A spin glass with unequal bonds on the Shastry–Sutherland lattice, repeating every 24 sites

The infinite Shastry–Sutherland lattice has sites (1,−2), (−2,−1), (2,1), (−1,2), repeated with periods (6,0) and (0,6), with metric R² = x² + y². Spins σ = ±1 have H = −Σ J σσ′, with bonds on the pairs at R² = 8 and those at 10. The couplings have periods (18,0) and (0,12). A cell's sites are a (1,−2), b (7,−2), c (13,−2), d (−2,−1), e (4,−1), f (10,−1), g (2,1), h (8,1), i (14,1), j (−1,2), k (5,2), l (11,2), m (1,4), n (7,4), o (13,4), p (−2,5), q (4,5), r (10,5), s (2,7), t (8,7), u (14,7), v (−1,8), w (5,8), x (11,8). Two letters name a bond, which may cross into the next cell. Unless listed, J = 1.

Sample 1: J = −1 on dj, eg, ek, gm, ij, op, or, qw; J = −2 on be, cf, fx, il, ms, nq, nt, pv; J = 2 on bw, dv, fh, kn, qs, rx, sv, uv; J = −3 on as, mq, tw; J = 3 on gk, jm, mp, rt, sw, tx.
Sample 2: J = −1 on di, dv, eg, mp, tw; J = 2 on ae, as, cd, fh, kq, qw, rx, sv, uv; J = −3 on bf, fl, kn, lo, pu; J = 3 on bh, cf, cu, dj, hk, hn, jm, jp, lr, mq, nr, nt, rt.
Sample 3: J = −1 on as, dj, dv, ek, mq, nq, or; J = −2 on av, cd, ij, mp; J = 2 on fh, gm, hl, io, qs, qw; J = −3 on bt, cx, hk, jm, kq, lr; J = 3 on be, cu, di, eg, gj, il, nt, rx, sw.
Sample 4: J = −1 on ag, bt, bw, dj, dv, il, lo, op, pu, pv, qw; J = −2 on av, ew, fh, gj; J = 2 on ad, bf, bh, cd, cu, fl, hl, ij, mp, ms, nr, qs, rx; J = −3 on as, jp, ou; J = 3 on be, ek, kq, rt, sv.

Bound each sample's ground-state energy per cell, E₀, over all configurations of the infinite lattice.

Per cell, E = −S + 2W, where S is the sum of the strengths |J|, and W is that sum over the broken (positive) terms. A loop with a negative product of J is frustrated: it must break a bond. If such loops are weighted so that those through each term add to at most its strength, their total weight is at most W. Those tried here repeat no letter, and loops must close in the infinite lattice.

Sample 1 has S = 94. Its shortest candidates have 3 terms (aeg, asv, bew, btw, gjm, ilo, knq, lor, nrt, opu, puv, qsw), and the best weights give W ≥ 10. Breaking ae, av, bt, ew, gj, kq, lo, nr, pu, qw in every cell would pay for these, but gives advs no break. Allowing up to 4, 5, 6, 7 terms (22, 44, 106, 220 candidates) gives 12, 13, 27/2, 14.
The certificate puts weight 1 on asv, bew, knq, nrt, puv, qsw; 1/2 on btw, gjm, ilo, aekg, advs, bfxt, cuorx, gknqm, hlrtn, ijpol, nqswt, agebws, advpms, ilrxuo, opvuxr, aegjdvs. So E₀ ≥ −94 + 2·14 = −66.
Setting σ = −1 only on a, c, d, e, i, o, q, s, w, and reversing all spins with each step of (0,12), breaks ag, bt, ew, gm, kq, lo, nt, ou, pv, qw, sv, so W = 14 and E₀ = −66. The shortest loops proved 71% of W.

Sample 2 has S = 105. Its shortest candidates have 3 terms (adv, aeg, bfh, btw, cdi, dij, egk, fhl, hkn, ilo, jmp, knq, lor, opu, puv), and the best weights give W ≥ 14. Breaking ad, bt, di, eg, fh, il, kn, mp, op, or, pv in every cell would pay for these, but gives cdvu no break. Allowing up to 4, 5, 6, 7 terms (23, 49, 103, 223 candidates) gives 15, 15, 16, 17.
The certificate puts weight 5/2 on hkn; 3/2 on bfh; 1 on cdi, ilo, jmp, lor, jmsvup; 1/2 on aeg, egk, fhl, opu, puv, advs, bfxt, nqwt, agjdv, bfcxt, beknh, louxr, adcupv, bfxrnqw, hkqwtrl, jmqsvup. So E₀ ≥ −105 + 2·17 = −71.
Setting σ = −1 only on a, b, e, h, l, n, r, t, u, x, and reversing all spins with each step of (0,12), breaks ad, ag, bt, di, ek, fh, hk, il, mp, nq, or, ou, uv, so W = 17 and E₀ = −71. The shortest loops proved 82% of W.

Sample 3 has S = 100. Its shortest candidates have 3 terms (btw, cdi, cfx, cux, egk, gjm, hkn, mqs), and the best weights give W ≥ 9. Breaking bw, cf, ci, ek, gm, hn, mq, ux in every cell would pay for these, but gives aews no break. Allowing up to 4, 5, 6, 7, 8 terms (22, 56, 126, 234, 486 candidates) gives 12, 14, 14, 14, 15.
The certificate puts weight 2 on gjm; 1 on btw, cux, cdi, egk, hkn, mqs, aews, adjg, ijpo, bfxrt, ijmpuo, cflidvu, bhlidcxt. So E₀ ≥ −100 + 2·15 = −70.
Setting σ = +1 only on a, d, k, m, n, r, t, x breaks ae, ag, di, fx, gk, gm, hn, ij, ms, tw, ux, so W = 15 and E₀ = −70. The shortest loops proved 60% of W. A ground state can break terms with spare strength only at zero density, and here these are av, be, cu, cx, eg, fh, hk, hl, il, kq, lo, lr, mp, nq, nr, nt, or, pv, qs, qw, rx, sv, sw.

Sample 4 has S = 93. Its shortest candidates have 3 terms (aeg, bfh, dij, fhl, gjm, jmp, lor, opu, qsw), and the best weights give W ≥ 8. Breaking ae, di, fh, jm, lo, op, qw in every cell would pay for these, but gives adjg no break. Allowing up to 4, 5, 6, 7, 8 terms (21, 49, 115, 225, 488 candidates) gives 12, 12, 25/2, 25/2, 13.
The certificate puts weight 1 on aeg, bfh, dij, fhl, gjm, lor, qsw, bfxt, cdvu, cfli, mpvs, ijpuo, adcuopms. So E₀ ≥ −93 + 2·13 = −67.
Setting σ = +1 only on c, f, i, j, o, and reversing all spins with each step of (0,12), breaks ag, bf, cd, di, fl, jm, or, pu, pv, qw, so W = 13 and E₀ = −67. The shortest loops proved 62% of W.

All this took 0.6 s, with the cell's loops already listed.